Certified bond orders and charges of tropone in the Hubbard model

The molecule is C₇H₆O, with the SMILES O=C1C=CC=CC=C1. Its eight heavy atoms, numbered in that order, have one π orbital each, and the eight bonds are 1–2–…–8 and 2–8. The Hamiltonian is H = −t Σ hᵢⱼ + Σ εᵢnᵢ + U Σ nᵢ↑nᵢ↓, where hᵢⱼ = Σσ (c†ᵢσ cⱼσ + h.c.) hops along a bond. Here t = 1 and U = 2, so energies are in units of t. The site energy εᵢ is −1 on oxygen 1, and 0 elsewhere.

Consider the lowest state of this finite lattice model with eight π electrons and total spin S = Sᶻ = 0, or the equal mixture if there are several. We bound its expectation values of 12 local operators X, such as h₃₄, n₁, n₃↑n₃↓ and S₃·S₄. A bond's order is ⟨hᵢⱼ⟩/2.

Bounds are rounded outwards (lower ones down, upper ones up). Ratios and percentages come from the printed numbers.

The Hückel levels are −2.199, −1.618, −1.247, −0.714, 0.445, 0.618, 1.802 and 1.912, so eight free electrons close a shell below a gap of 1.159. Atom by atom, the frontier orbitals are (0.65, −0.19, −0.39, −0.09, 0.33, 0.33, −0.09, −0.39) at −0.714 and (0, 0, 0.52, −0.23, −0.42, 0.42, 0.23, −0.52) at 0.445. A Lanczos vector of spin 0 over 4900 determinants shows that the lowest singlet has ⟨H⟩ ≤ −7.8442, against −7.3234 for the best determinant found, a correlation energy of 0.5208. So that singlet's ⟨X⟩ lies between the least and greatest values over all moments that obey its ceiling on ⟨H⟩, make ⟨A†B⟩ a positive semidefinite matrix, and have ⟨A†Z⟩ = 0 for Z = Σnᵢ − 8 and the total Sᶻ and S⁺. They are also invariant under spin rotations and the symmetry (3↔8, 4↔7, 5↔6). A and B run over 1, cᵢσ, nᵢ, nᵢ↑nᵢ↓, cᵢ↑cᵢ↓ and the spins Sᵢ and the families below, together with adjoints, spin-rotated images and i ↔ j.

level | added | moments | ⟨H⟩ ≥ | room under the ceiling | room/correlation energy | seconds for all X
1 | nᵢ↓cᵢ↑ on the 8 atoms | 164 | −8.1749 | 0.3307 | 63% | 1.4
2 | Sᶻᵢcⱼ↑ + S⁻ᵢcⱼ↓ on the 8 bonds; Sᶻᵢcₖ↑ + S⁻ᵢcₖ↓ on the 9 pairs i, k two bonds apart | 590 | −7.9307 | 0.0865 | 17% | 8.6
3 | nᵢcⱼ↑ on the 8 bonds; c†ᵢσ cⱼσ′ and cᵢσ cⱼσ′ on the 8 bonds; c†ⱼ↓cᵢ↑cᵢ↓ on the 8 bonds | 1405 | −7.8902 | 0.0460 | 8.8% | 57
4 | stationarity conditions, ⟨[H, A†B]⟩ = 0, true of any eigenstate, for A and B of the form cᵢ↑ or nᵢ↓cᵢ↑ | 1405 | −7.8851 | 0.0409 | 7.9% | 53

Each end of each interval on ⟨X⟩ has its own verified certificate.

X | free electrons | level 1 | level 2 | level 3 | level 4 | symmetry-averaged trial state
h₁₂ | 1.069 | [0.61, 1.81] | [1.06, 1.63] | [1.146, 1.567] | [1.283, 1.452] | 1.396
h₂₃ | 1.079 | [0.45, 1.26] | [0.67, 1.10] | [0.734, 1.047] | [0.833, 0.944] | 0.882
h₃₄ | 1.411 | [0.76, 1.71] | [1.14, 1.61] | [1.224, 1.556] | [1.314, 1.478] | 1.435
h₄₅ | 1.198 | [0.55, 1.61] | [0.76, 1.33] | [0.833, 1.248] | [0.945, 1.142] | 1.022
h₅₆ | 1.376 | [0.45, 1.79] | [1.00, 1.63] | [1.110, 1.568] | [1.243, 1.459] | 1.390
h₃₄ − h₂₃ | 0.332 | [−0.37, 1.13] | [0.13, 0.87] | [0.231, 0.775] | [0.398, 0.617] | 0.553
n₁ | 1.735 | [0.86, 1.81] | [1.15, 1.65] | [1.214, 1.580] | [1.306, 1.478] | 1.414
n₂ | 0.830 | [0.55, 1.31] | [0.72, 1.11] | [0.775, 1.052] | [0.886, 0.941] | 0.907
n₁↑n₁↓ | 0.752 | [0.00, 0.82] | [0.21, 0.66] | [0.270, 0.599] | [0.345, 0.509] | 0.450
n₃↑n₃↓ | 0.214 | [0.01, 0.30] | [0.075, 0.222] | [0.094, 0.203] | [0.130, 0.164] | 0.150
S₂·S₃ | −0.109 | [−0.62, 0.62] | [−0.199, −0.030] | [−0.175, −0.054] | [−0.148, −0.070] | −0.102
S₃·S₄ | −0.187 | [−0.64, 0.64] | [−0.42, −0.19] | [−0.389, −0.236] | [−0.350, −0.272] | −0.316

Level 2 proves that bond 3–4 has a higher order than 2–3, that the interaction lowers ⟨S₃·S₄⟩ and that atom 1 has a negative π charge. Level 3 proves that the interaction lowers ⟨n₃↑n₃↓⟩. Level 4 proves that atom 2 has a positive π charge. Subtracting level 4's intervals of h₃₄ and h₂₃ would give [0.370, 0.645], 1.26 times as wide as bounding the difference itself. Stationarity narrows the intervals by 36% for S₂·S₃ up to 80% for n₂.

A worse trial state raises the ceiling. At level 3 the interval for h₂₃ then grows like this:

ceiling raised by | room | interval | width/√room
0 | 0.0460 | [0.734, 1.047] | 1.5
0.05 | 0.0960 | [0.654, 1.105] | 1.5
0.1 | 0.1460 | [0.592, 1.147] | 1.5
0.7 | 0.7460 | [0.140, 1.352] | 1.4

From the first row to the third, the width goes as the room to the power 0.50, near the ½ expected if the least energy at fixed ⟨X⟩ is quadratic in ⟨X⟩.